A particle in a floor plan of twelve rectangles

· A B C ·
D E F G H
I J K L ·

The columns are 3, 3, 3, 2 and 1 wide, and the rows, from the top, 2, 2 and 4 high. Bound the lowest eigenvalue λ of the continuum −∇² in the lettered region, with ψ = 0 on its walls. Which shared edges matter most to the lower bound?

Bounds are rounded outwards (lower ones down, upper ones up). Gaps and losses come from the printed bounds.

Enlarging the region lowers λ, so the enclosing 12×8 box gives λ ≥ π²(1/144 + 1/64) ≥ 0.2227. Rounding it into a disc of the same area 84 also lowers it (Faber–Krahn), so λ ≥ 2.4048²π/84 ≥ 0.2162. Along a wall-to-wall chord of length ℓ, the kinetic energy is at least π²/ℓ² per unit probability. Summed over the axis-parallel chords through a point, 1/ℓ² is 1/144 + 1/64 = 13/576 in E, F and G; 1/121 + 1/64 = 185/7744 in J, K and L; 1/64 + 1/64 = 1/32 in A, B and C; 1/144 + 1/36 = 5/144 in D; 1/121 + 1/36 = 157/4356 in I; 1/144 + 1/4 = 37/144 in H. So λ ≥ 13π²/576 ≥ 0.2227.

The inscribed 8×8 rectangle ABCEFGJKL gives λ ≤ π²/32 ≤ 0.3085. A better trial state mixes the normalized ground states of two rectangles, each extended by zero: u₁ on ABCEFGJKL (8×8, level 0.3085) and u₂ on DEFGIJKL (11×6, level 0.3558). Where they overlap, (∫uᵢuⱼ, ∫∇uᵢ·∇uⱼ) is (0.776, 0.183) for u₁u₂. These are rounded to the safe side, and ψ = 5u₁ + 3u₂ has ∫ψ² ≥ 57.28 and ∫|∇ψ|² ≤ 16.4047, so λ ≤ 0.2864.

Hersch's method gives each shared edge its own number p, and adds p∫ψ² over that edge to the energy on one side and −p∫ψ² on the other, which changes nothing in total. Each rectangle then separates into intervals with these Robin coefficients at their ends (∞ at walls), and λ is at least the lowest rectangle's level. The table gives each interval's two coefficients and its ground state, with rounded constants and coordinates measured within the rectangle, and adds up the exact levels, each rounded down.

rectangle | x ends: ground state | y ends: ground state | level ≥
A | (∞, −0.003): sin(0.522x) | (−0.513, ∞): sinh(0.140(2−y)) | 0.2721 − 0.0197 = 0.2524
B | (0.003, 0.341): cos(0.291x − 0.010) | (−0.383, ∞): sin(0.409(2−y)) | 0.0848 + 0.1675 = 0.2523
C | (−0.341, ∞): sin(0.473(2−x)) | (−0.481, ∞): sin(0.168(2−y)) | 0.2238 + 0.0282 = 0.2520
D | (∞, −0.522): sinh(0.460x) | (−0.144, ∞): sin(0.681(2−y)) | −0.2114 + 0.4640 = 0.2526
E | (0.522, −0.03): sin(0.312x + 0.54) | (−0.052, 0.513): cos(0.393y + 0.13) | 0.0973 + 0.1543 = 0.2516
F | (0.03, 0.372): cos(0.319x − 0.094) | (−0.002, 0.383): cos(0.387y + 0.0052) | 0.1015 + 0.1500 = 0.2515
G | (−0.372, 1.648): sin(0.116(2−x) + 0.070) | (0.098, 0.481): cos(0.488y − 0.20) | 0.0134 + 0.2382 = 0.2516
H | (−1.648, ∞): sinh(1.49(1−x)) | (∞, ∞): sin(πy/2) | −2.2145 + 2.4674 = 0.2529
I | (∞, −0.299): sin(0.183x) | (∞, 0.144): sin(0.467y) | 0.0336 + 0.2184 = 0.2520
J | (0.299, −0.008): cos(0.269x − 0.84) | (∞, 0.052): sin(0.423y) | 0.0725 + 0.1791 = 0.2516
K | (0.008, 0.395): cos(0.310x − 0.026) | (∞, 0.002): sin(0.394y) | 0.0962 + 0.1552 = 0.2514
L | (−0.395, ∞): sin(0.389(2−x)) | (∞, −0.098): sin(0.318y) | 0.1510 + 0.1010 = 0.2520

Hence λ ≥ 0.2514, set by K. Subdividing tightens this. Each row below uses the optimal p on its grid for the lower bound, and Rayleigh–Ritz with piecewise biquadratic functions for the upper one. Graded parts grow as 1:3:5:… from both ends.

parts per side | numbers p | functions | lower | upper | gap/upper | time
1 | 16 | 33 | 0.2517 | 0.2599 | 3.2% | 8 ms
2 equal | 80 | 161 | 0.2541 | 0.2584 | 1.7% | 20 ms
4 equal | 352 | 705 | 0.2559 | 0.2580 | 0.81% | 40 ms
8 equal | 1472 | 2945 | 0.25691 | 0.25779 | 0.34% | 0.2 s
8 graded | 1472 | 2945 | 0.25726 | 0.25771 | 0.17% | 0.2 s
16 graded | 6016 | 12033 | 0.25756 | 0.25770 | 0.054% | 0.8 s

The certificate's 0.2514 closes 82% of the gap between the chords' 0.2227 and the upper bound 0.25770.

The undivided rectangles give 0.2517 with optimal p. Here one edge at a time is held at p = 0, a plain Neumann cut, and the others are re-optimized.

edge | size of its best p | λ ≥ | loss
A–E | 0.51 | 0.2186 | 0.0331
B–F | 0.38 | 0.2239 | 0.0278
K–L | 0.40 | 0.2300 | 0.0217
I–J | 0.30 | 0.2350 | 0.0167
D–E | 0.52 | 0.2359 | 0.0158
F–G | 0.37 | 0.2381 | 0.0136
G–H | 1.65 | 0.2402 | 0.0115
C–G | 0.48 | 0.2468 | 0.0049
B–C | 0.34 | 0.2496 | 0.0021
E–J | 0.05 | 0.2502 | 0.0015
D–I | 0.14 | 0.2504 | 0.0013
G–L | 0.10 | 0.2513 | 0.0004
E–F | 0.03 | 0.2514 | 0.0003
J–K | 0.01 | 0.2516 | 0.0001

No other edge costs more than the last row. The largest p, 1.65 at G–H, isn't the most needed: its two rectangles hold 2.7% of the best trial state, and those of A–E hold 18%.